Weighted clusters for the spin-1/2 ring-exchange model on the pendant-spin tungsten carbide net, J = (1, 1), K = −0.2

Spins 1/2 sit on the infinite tungsten carbide net with one extra site hanging from every site. Its 3D cell has four sites (A1, A2, B1, B2), and A2(−1,0,0) is A2 shifted by (−1,0,0) cells. Each cell's eight bonds form two symmetry classes:
class 1, J₁ = 1: A1–A2, A1–A2(−1,0,0), A1–A2(0,1,0), A1–A2(0,0,1), A1–A2(−1,0,1), A1–A2(0,1,1) (making a connected net)
class 2, J₂ = 1: A1–B1, A2–B2 (to the pendant sites, making dimers)
H = Σ J Sᵢ·Sⱼ + K Σ R counts each bond once, with K = −0.2 and ħ = 1. Each cell has a term R on the rings A1–A2(−1,0,1)–A1(0,0,1)–A2(0,0,1), A1–A2(−1,0,1)–A1(0,0,1)–A2(0,1,1), A1–A2–A1(1,0,0)–A2(0,0,1), A1–A2(0,0,1)–A1(0,0,1)–A2(0,1,1), A1–A2(0,1,0)–A1(0,1,0)–A2(0,1,1) and A1–A2(0,1,0)–A1(1,1,0)–A2(0,1,1). It is the cyclic permutation of the four spins plus its inverse. Bound the ground-state energy per site, e.

Bounds are rounded outwards (lower ones down, upper ones up). Unless stated otherwise, gaps and percentages come from the printed numbers.

Let c₁, c₂ be the means of ⟨S·S⟩ over each class and r that of ⟨R⟩ over the rings. Then e = 1.5 c₁ + 0.5 c₂ − 0.3 r. One bond has S·S = −3/4, 1/4 at total spin 0, 1, with levels −0.75, 0.25. R lies between −2 and 2. Term by term, e ≥ −2 × 0.75 − (3/2) × 0.4 = −2.1000.

Any state bounds e from above. These repeat a unit along the given cell vectors, perhaps with commuting or disjoint gates on top, so that interval arithmetic can evaluate them on the infinite lattice.
optimized unit | repeated by | e ≤
four unentangled spins | (1,0,0) (0,1,0) (0,0,1) | −0.5 + 10⁻⁶
one 16-site cluster | (1,0,1) (1,0,−1) (0,2,0) | −0.5783
one 16-site cluster joined by two 4-site gates | (1,0,1) (1,0,−1) (0,2,0) | −0.6021

For Anderson's cluster bound, spread one cell's total couplings, 6 for c₁, 2 for c₂ and −1.2 for r, over the matching terms in a cluster, to make an operator W. Averaged over its symmetry copies, ⟨W⟩ = 4e in the ground state, so e ≥ λ/4 for its lowest eigenvalue λ. The weights can be tuned, and other terms added with weights that cancel over equivalent places, since neither changes that average. These are six of 45 clusters tried with tuned weights, each the best trade-off of bound and simplicity in its size range, except V, picked as a weaker contrast:
I, a class-1 square with three of its 19 neighbours: A1, A2, A1(1,0,0), A2(0,0,1), A1(0,−1,0), B2, B2(0,0,1)
II, A1 with its seven neighbours and one further site: A1, A2, A2(−1,0,0), A2(0,1,0), A2(0,0,1), A2(−1,0,1), A2(0,1,1), B1, A1(0,0,−1)
III, A1 with its seven neighbours and two further sites: A1, B1, A2, A2(−1,0,0), A2(0,1,0), A2(0,0,1), A2(−1,0,1), A2(0,1,1), A1(0,0,1), A1(0,0,−1)
IV, a class-1 bond with ten of its twelve neighbours and one further site: A1, A2, A1(0,0,−1), A2(−1,0,0), A2(0,1,0), A2(0,0,1), A1(1,0,0), A1(0,−1,0), B1, B2, A1(1,0,−1), A1(0,−1,−1), A2(0,0,−1)
V, a class-1 square with eight of its 19 neighbours and one further site: A1, A2, A1(1,0,0), A2(0,0,1), A2(0,1,0), A2(1,1,0), A2(0,1,1), A2(1,1,1), A1(1,1,0), B1, B1(1,0,0), B2, B2(0,0,1)
VI, A1 with its seven neighbours and eight further sites: A1, B1, A2, A2(−1,0,0), A2(0,1,0), A2(0,0,1), A2(−1,0,1), A2(0,1,1), A1(0,0,1), A1(0,0,−1), A1(1,0,0), A1(−1,0,0), A1(0,1,0), A1(0,−1,0), A1(1,1,0), A1(−1,−1,0)

The table has certified lower bounds on e, with the number of free weights in brackets. The gap is from a row's best bound to the best trial state's energy, relative to 0.5271, that state's depth below the infinite-temperature energy −0.075.
cluster | sites | bonds by class | equal weights | tuned weights | added pair terms | added four-site terms | gap | seconds
I | 7 | 6+2 | −0.9031 | none free | none free | none free | 57% | <0.1
II | 9 | 9+1 | −0.8306 | −0.7854 (2) | −0.7538 (5) | −0.7469 (24) | 27% | 0.2
III | 10 | 12+1 | −0.8287 | −0.7218 (1) | −0.7204 (2) | −0.7204 (3) | 22% | 0.2
IV | 13 | 16+2 | −0.8258 | −0.7106 (15) | −0.6976 (41) | not run | 18% | 9
V | 13 | 12+4 | −0.9551 | −0.8913 (4) | −0.8758 (15) | not run | 52% | 2
VI | 16 | 24+1 | −0.8892 | −0.7035 (4) | −0.6849 (9) | not run | 16% | 24
On VI, tuned weights close 65% of the gap from −0.8892 and added pair terms 6.5%. The 10 sites of III beat the 13 of V by 0.1554.

Number the sites of VI from 1 to 16. Each row's terms share its weight evenly.
for | terms | equal weight | mean in a ground state of that W | tuned weight
c₁ | 1–3, 1–4, 1–5, 1–6, 1–7, 1–8 | 1.5 | −0.119 | 6.079
c₁ | 3–10, 4–10, 5–10, 6–9, 7–9, 8–9 | 1.5 | −0.210 | −0.172
c₁ | 3–11, 3–14, 4–12, 4–16, 5–13, 5–15, 6–11, 6–14, 7–12, 7–16, 8–13, 8–15 | 3 | −0.465 | 0.093
c₂ | 1–2 | 2 | −0.671 | 2
r | 1–6–9–8, 1–7–9–6, 1–7–9–8, 10–3–1–5, 10–4–1–3, 10–4–1–5 | −0.48 | 0.100 | −0.636
r | 1–3–11–6, 1–5–13–8, 1–5–15–8, 12–4–1–7, 14–3–1–6, 16–4–1–7 | −0.48 | −0.194 | −0.545
r | 13–5–15–8, 14–3–11–6, 16–4–12–7 | −0.24 | 1.546 | −0.019
Equal weights let r be −0.194 on 1–3–11–6 but 1.546 on the equivalent 13–5–15–8. Tuning gives these two terms the weights −0.091 and −0.0063, and both means become 0.265 in a mixture of the tuned W's lowest states. For total Sᶻ = 0, 1, 2, 3, 4, W's lowest levels are −2.8138, −2.8138, −2.8137, −2.8137, −2.8137, and no other sector goes below the least of them. With these rounded weights, interval Cholesky factorization proves W ≥ −2.8139, so e ≥ −0.7035.

That optimum still tells apart operators that the lattice makes equivalent. Added terms equalize the sets (a) and (b) in turn, each the best of up to four tried, using four of the five further free weights.
set | added terms | mean just before its turn | weight
(a) | S·S on 1–11, 1–12, 1–13, 1–14, 1–15, 1–16 | 0.187 | −1.83
(a) | S·S on 3–4, 3–5, 4–5, 6–7, 6–8, 7–8 | 0.242 | 1.49
(a) | S·S on 11–14, 12–16, 13–15 | 0.250 | 0.34
(a) | S·S on 11–15, 12–13, 14–16 | 0.243 | 0
(b) | S·S on 1–9, 1–10 | 0.186 | −0.56
(b) | S·S on 3–6, 4–7, 5–8 | 0.239 | 0.56
The seven earlier weights are now 6.92, −0.48, −0.44, 2, −0.63, −0.52, −0.05. With this rounding, W ≥ −2.7404, so e ≥ −0.6851, a gain of 0.0184. With unrounded weights, the two steps bring 75% and 25% of the gain. The table's −0.6849 comes from a separate certificate, with all nine free weights tuned to seven decimals.

The best lower bound is the table's entry for VI with added pair terms, whose certificate isn't printed. So −0.6849 ≤ e ≤ −0.6021, which is 0.1021 to 0.1849 below the unentangled state's −0.5.
uncertified mean | optimum of cluster VI | best trial state | difference × coefficient in e
c₁ | −0.2965 | −0.2673 | 0.0438
c₂ | −0.3705 | −0.3654 | 0.0026
r | 0.1831 | 0.0615 | 0.0365
The last column adds up to 0.0829, which differs from cluster VI's gap of 0.0828 owing to rounding.

Retuning cluster IV, without added terms, at other values of K gives these bounds, beside its uncertified means:
K | e ≥ | c₁ | c₂ | r
−0.8 | −2.1871 | 0.25 | −0.35 | 1.99
−0.6 | −1.5922 | 0.25 | −0.37 | 1.98
−0.4 | −1.0076 | 0.22 | −0.43 | 1.87
0 | −0.6572 | −0.29 | −0.43 | 0.05
0.2 | −0.6951 | −0.25 | −0.45 | −0.32
0.6 | −1.0925 | −0.15 | −0.23 | −0.85
Used as a trial state at another K, the original ground state has energy e + (1.5 r)(K + 0.2), which can't be below that row's bound. Since e ≤ −0.6021, K = 0.2 gives r ≥ (−0.6951 + 0.6021)/0.6 ≥ −0.155 and K = −0.4 gives r ≤ (−1.0076 + 0.6021)/(−0.3) ≤ 1.352.